Limits on short-range order in an alloy on the triangular bilayer

The infinite triangular bilayer consists of the integer points (x, y, z) with z = 0 or 1, with metric R² = x² + xy + y² + z². A fraction θ of the sites hold solute atoms (n = 1), and the rest host atoms (n = 0). Each symmetry class of pairs has a mean P = ⟨nᵢnⱼ⟩ and a Warren–Cowley parameter α = (P − θ²)/(θ − θ²).

class | R² | example | pairs per site
1 | 1 | (0,0,0) to (1,0,0), Δz = 0 | 3
1′ | 1 | (0,0,0) to (0,0,1), Δz = ±1 | 1/2
3 | 3 | (0,0,0) to (1,1,0) | 3
4 | 4 | (0,0,0) to (2,0,0), Δz = 0 | 3

Bound α₄ from both sides, over all arrangements with (θ, α₁, α₁′, α₃) = (1/4, −0.25, −0.3, 0.35), (2/5, −0.2, −0.6, 0.2), (1/6, 0.05, 0.5, −0.2), (1/5, 0.15, 0.3, 0.1) or (1/6, 0.25, 0.75, 0.7).

An inequality that holds in every state of a small cluster can be averaged over all the cluster's symmetry images. That makes it a linear constraint on the moments (θ, P₁, P₁′, P₃, P₄) in any configuration, periodic or not. Below, a, b, c, … are the values on a cluster's sites, in order, and brackets give the classes of their pairs. Coexisting domains of periodic structures attain any weighted mean of their moments.

For (1/4, −0.25, −0.3, 0.35), P = (1 + 3α)/16.
Trivially P₁ ≥ 0, so α₁ ≥ −1/3. Let I be solute atoms only where 2x − y ≡ 0 mod 7 (14-site cell), with moments (1/7, 0, 1/7, 0, 0). Let II be solute atoms only where x − y ≡ 0 mod 3 (6-site cell), with moments (1/3, 0, 1/3, 1/3, 0). The mixture (7/16) I + (9/16) II attains it.
On the pair a (0,0,0), b (1,0,0) [in class 1], L₁ = ⟨b(1−a)⟩ = θ − P₁ ≥ 0.
P₁ = θ − L₁ ≤ 1/4, so α₁ ≤ 1. Let III be the pure host, with moments (0, 0, 0, 0, 0). Let IV be the pure solute, with moments (1, 1, 1, 1, 1). The mixture (3/4) III + (1/4) IV attains it.

Now fix α₁ = −0.25, so that P₁ = 1/64.
Trivially P₁′ ≥ 0, so α₁′ ≥ −1/3. Let V be solute atoms only where 2x − y + 4z ≡ 0, 1 mod 8 (16-site cell), with moments (1/4, 1/24, 0, 1/24, 0). Let VI be solute atoms only where x − y − z ≡ 0 mod 3 (6-site cell), with moments (1/3, 0, 0, 1/3, 0). The mixture (5/32) III + (3/8) V + (15/32) VI attains it.
On (0,0,0), (0,0,1) [in class 1′], L₂ = ⟨b(1−a)⟩ = θ − P₁′ ≥ 0.
P₁′ = θ − L₂ ≤ 1/4, so α₁′ ≤ 1. The mixture (9/32) III + (45/64) II + (1/64) IV attains it.

Now fix α₁′ = −0.3, so that P₁ = 1/64 and P₁′ = 1/160.
Trivially P₃ ≥ 0, so α₃ ≥ −1/3. Let VII be solute atoms only at (0,0,0), (0,1,1), with periods (2,0,0), (0,2,0) (8-site cell), with moments (1/4, 0, 0, 0, 1/4). Let VIII be solute atoms only at (0,0,0), (1,2,0), (1,3,0), (0,0,1), (1,0,1), (3,1,1), with periods (2,2,0), (−2,4,0) (24-site cell), with moments (1/4, 1/12, 1/12, 0, 0). Let IX be solute atoms only where y − z ≡ 0 mod 3 (6-site cell), with moments (1/3, 1/9, 0, 0, 1/9). The mixture (9/320) III + (13/16) VII + (3/40) VIII + (27/320) IX attains it.
On (0,0,0), (1,1,0) [in class 3], L₃ = ⟨b(1−a)⟩ = θ − P₃ ≥ 0.
P₃ = θ − L₃ ≤ 1/4, so α₃ ≤ 1. Let X be solute atoms only at (0,0,0), (1,0,1), (0,1,1), with periods (1,1,0), (−1,2,0) (6-site cell), with moments (1/2, 1/6, 0, 1/2, 1/6). The mixture (19/64) III + (189/320) VI + (3/160) II + (3/32) X attains it.

Now fix α₃ = 0.35, so that P₁ = 1/64, P₁′ = 1/160 and P₃ = 41/320.
Trivially P₄ ≥ 0, so α₄ ≥ −1/3. Let XI be solute atoms only where 3x + 2y − z ≡ 0 mod 7 (14-site cell), with moments (1/7, 0, 0, 0, 0). Let XII be solute atoms only where x − y + 2z ≡ 0 mod 5 (10-site cell), with moments (1/5, 0, 0, 1/15, 0). Let XIII be solute atoms only where 2x − y ≡ 0, 3 mod 10 (20-site cell), with moments (1/5, 1/30, 1/5, 0, 0). The mixture (49/320) XI + (5/32) XII + (1/32) XIII + (7/20) V + (99/320) VI attains it.
On the right triangle a (0,0,0), b (2,0,0), c (0,1,0) [ac in class 1; bc in 3; ab in 4], the integer N = a−b+c has ⟨N⟩ = θ and ⟨N²⟩ = 3θ + 2P₁ − 2P₃ − 2P₄, so N(N−1) ≥ 0 gives L₄ = θ + P₁ − P₃ − P₄ ≥ 0.
P₄ = θ + P₁ − P₃ − L₄ ≤ 11/80, so α₄ ≤ 2/5. Let XIV be solute atoms only where y + z ≡ 0 mod 2 (4-site cell), with moments (1/2, 1/6, 0, 1/6, 1/2). The mixture (33/160) III + (29/80) VII + (51/160) VI + (3/160) II + (3/32) XIV attains it. These bounds on α₄ span 55% of a lone pair's range, −1/3 to 1.

For (2/5, −0.2, −0.6, 0.2), P = (4 + 6α)/25, so P₁ = 14/125, P₁′ = 2/125 and P₃ = 26/125.
On (0,0,0), (2,0,0), (0,2,0) [all pairs in class 4], (a+b+c−1)(a+b+c−2) ≥ 0 gives L₅ = 1 − 3θ + 3P₄ ≥ 0.
P₄ = (3θ + L₅ − 1)/3 ≥ 1/15, so α₄ ≥ −7/18. Let XV be solute atoms only at (0,0,0), (1,0,0), (0,1,0), (1,1,0), (0,0,1), (3,0,1), (2,1,1), (3,1,1), with periods (2,2,0), (−2,4,0) (24-site cell), with moments (1/3, 5/36, 1/12, 1/18, 0). Let XVI be solute atoms only where x − y − 2z ≡ 0, 1 mod 5 (10-site cell), with moments (2/5, 2/15, 0, 2/15, 1/15). Let XVII be solute atoms only where x − y + 2z ≡ 0, 1 mod 4 (8-site cell), with moments (1/2, 1/6, 0, 1/3, 1/6). The mixture (114/625) VI + (18/625) II + (48/625) XV + (13/25) XVI + (24/125) XVII attains it.
P₄ = θ + P₁ − P₃ − L₄ ≤ 38/125, so α₄ ≤ 3/5. The mixture (3/25) III + (36/125) VI + (72/125) XIV + (2/125) IV attains it. These bounds on α₄ span 59% of a lone pair's range, −2/3 to 1.

For (1/6, 0.05, 0.5, −0.2), P = (1 + 5α)/36, so P₁ = 5/144, P₁′ = 7/72 and P₃ = 0.
Trivially P₄ ≥ 0, so α₄ ≥ −1/5. The mixture (11/60) III + (7/40) XI + (3/8) XIII + (4/15) VIII attains it.
On a (1,−1,0), b (0,0,0), c (2,0,0), d (0,1,0) [ab, bd in 1; ac, ad, cd in 3; bc in 4], N = a−b+c+d has ⟨N⟩ = 2θ and ⟨N²⟩ = 4θ − 4P₁ + 6P₃ − 2P₄, so N(N−1) ≥ 0 gives L₆ = θ − 2P₁ + 3P₃ − P₄ ≥ 0.
P₄ = θ − 2P₁ + 3P₃ − L₆ ≤ 7/72, so α₄ ≤ 1/2. Let XVIII be solute atoms only where y ≡ 0 mod 3 (6-site cell), with moments (1/3, 1/9, 1/3, 0, 1/9). The mixture (7/16) III + (1/4) VII + (1/48) IX + (7/24) XVIII attains it. These bounds on α₄ span 58% of a lone pair's range, −1/5 to 1.

For (1/5, 0.15, 0.3, 0.1), P = (1 + 4α)/25, so P₁ = 8/125, P₁′ = 11/125 and P₃ = 7/125.
Trivially P₄ ≥ 0, so α₄ ≥ −1/4. The mixture (1266/3625) III + (14/725) XI + (72/725) XIII + (69/725) II + (1584/3625) XV attains it.
On a (1,−1,0), b (0,0,0), c (2,0,0), d (0,1,0), e (1,1,0) [ab, bd, ce, de in 1; ac, ad, be, cd in 3; ae, bc in 4], N = a−b+c+d−e has ⟨N⟩ = θ and ⟨N²⟩ = 5θ − 8P₁ + 8P₃ − 4P₄, so N(N−1) ≥ 0 gives L₇ = θ − 2P₁ + 2P₃ − P₄ ≥ 0.
P₄ = θ − 2P₁ + 2P₃ − L₇ ≤ 23/125, so α₄ ≤ 9/10. Let XIX be solute atoms only at (0,0,0), (0,0,1), with periods (2,0,0), (0,2,0) (8-site cell), with moments (1/4, 0, 1/4, 0, 1/4). The mixture (12/25) III + (92/375) XIX + (9/125) IX + (22/125) XIV + (2/75) IV attains it. These bounds on α₄ span 92% of a lone pair's range, −1/4 to 1.

For (1/6, 0.25, 0.75, 0.7), P = (1 + 5α)/36, so P₁ = 1/16, P₁′ = 19/144 and P₃ = 1/8.
On a (0,0,0), b (1,0,0), c (2,0,0), d (0,1,0), e (0,2,0) [ab, ad, bc, bd, de in 1; be, cd in 3; ac, ae, ce in 4], N = a−b+c−d+e has ⟨N⟩ = θ and ⟨N²⟩ = 5θ − 6P₁ − 4P₃ + 6P₄, so N(N−1) ≥ 0 gives L₈ = 2θ − 3P₁ − 2P₃ + 3P₄ ≥ 0.
P₄ = (3P₁ + 2P₃ + L₈ − 2θ)/3 ≥ 5/144, so α₄ ≥ 1/20. Let XX be solute atoms only where x − y − 2z ≡ 0, 1, 2, 3 mod 8 (16-site cell), with moments (1/2, 1/3, 1/4, 1/4, 1/6). Let XXI be solute atoms only where x − y ≡ 0, 1, 2, 3 mod 8 (16-site cell), with moments (1/2, 1/3, 1/2, 1/4, 1/6). The mixture (43/72) III + (11/48) II + (5/36) XX + (1/36) XXI + (1/144) IV attains it.
P₄ = θ + P₁ − P₃ − L₄ ≤ 5/48, so α₄ ≤ 11/20. The mixture (7/12) III + (1/6) XIX + (5/48) VI + (1/12) II + (1/16) IV attains it. These bounds on α₄ span 42% of a lone pair's range, −1/5 to 1. They rule out α₄ = 0.

The searches whose results were kept took 0.05 s, with candidate clusters and inequalities already listed.